Bose–Bose mixture on the simple cubic lattice at filling 3/4 + 1/4

Each site of the infinite simple cubic lattice holds any number of bosons a and b, with n = n_a + n_b. A site has 6 neighbours.
H = −Σ_⟨ij⟩ K_ij + Σ u_i, with K_ij = a_i†a_j + b_i†b_j + h.c. and u = 20n_a(n_a − 1) + 20n_b(n_b − 1) − 20n_a n_b.
Bound e, the lowest energy per site at mean density ⟨n_a⟩ = 3/4 and ⟨n_b⟩ = 1/4.

Bounds and percentage ranges are rounded outwards (lower ends down, upper ends up). Gaps and other percentages come from the printed numbers.

Anderson's bound writes H as a sum of overlapping cluster Hamiltonians h, each at least its lowest level. A chemical potential handles the density: replacing u by v = u + 4.3n_a + 19.62n_b shifts e by 8.13. Each h conserves N = Σ n, so small N can be diagonalized (levels at or near the minimum are rounded down, to certified floors). For the tail of large N, h is bounded by a sum of one-site floors, since ±K_ij ≤ n_i + n_j, and minimizing over the composition gives u ≥ 5n² − 20n. Of the coefficients of n_a and n_b, the lower is used for n.
A bond has h = −K₁₂ + (1/6)(v₁ + v₂). On |a, b⟩, |ab, 0⟩ (symmetrized) it is [299/75, −2; −2, 49/75]. For N = 0…5 the lowest levels, with their (N_a, N_b), are 0, −0.2834 (1, 0), −0.2835 (1, 1), −0.2829 (2, 1), 0.179 (2, 2), 2.521 (3, 2), and none is below 5.509 from there to N = 8. For whole n the floor is (5/6)n² − (217/60)n ≥ 3n − 197/15 on each end, so h ≥ 3N − 394/15, which is at least 0.7333 from N = 9 on. So e ≥ −8.13 + 3 × (−0.2835) ≥ −8.981.

Trial states bound e from above. The best Gutzwiller product of one-site states that was found has probabilities P(0), P(1), … ≈ 0.255, 0.502, 0.231, 0.012, <0.001, … with |⟨a⟩| = 0.55 and |⟨b⟩| = 0.42. From its unrounded amplitudes, on-site energy −4.227 and hopping −2.924 give e ≤ −7.151. Products of clusters of 2 sites, holding 1/6 of the bonds, give −7.176. Those of 3 sites, holding 2/9 of the bonds, give −7.185.

In the table, a cluster's bonds first have equal weights within a class, each with its share of its ends. Then each u, n_a, n_b and bond gets its own weight. The chemical potential is optimized for every entry. Sectors up to the listed N are certified one by one, on symmetric states, which hold the lowest level by Perron–Frobenius. Gaps from the reweighted bounds to −7.185 are relative to T = 2.96, the size of the hopping energy in the cluster product.
clusters | sites | N ≤ | states in the largest sector | e ≥ (equal) | e ≥ (reweighted) | gap | seconds
bonds | 2 | 18 | 50 | −8.980 | −8.980 | 61% | 0.5
pairs of adjacent bonds | 3 | 17 | 1250 | −8.239 | −8.238 | 36% | 6
4-rings | 4 | 18 | 6275 | −8.160 | −8.160 | 33% | 9

At the optimum the 4-site cluster has N = 4, and P(n) ≈ 0.257, 0.499, 0.230, 0.014, <0.001, …, against 0.255, 0.502, 0.232, 0.011, <0.001, … in the cluster product. Thus −8.160 ≤ e ≤ −7.185, and the Gutzwiller bound is too high by 1.1% to 35% of T.

With the hopping scaled by s, using reweighted bonds:
s | e ≥ | Gutzwiller e ≤
1/4 | −5.823 | −5.408
1/2 | −6.776 | −5.895
3/4 | −7.837 | −6.472
5/4 | −10.187 | −7.934
3/2 | −11.443 | −8.815
2 | −14.064 | −10.819
As e is concave in s, the true hopping energy at s = 1 is at least (−14.064 + 7.185)/1 = −6.879 and at most (−7.185 + 5.823)/0.75 = −1.816.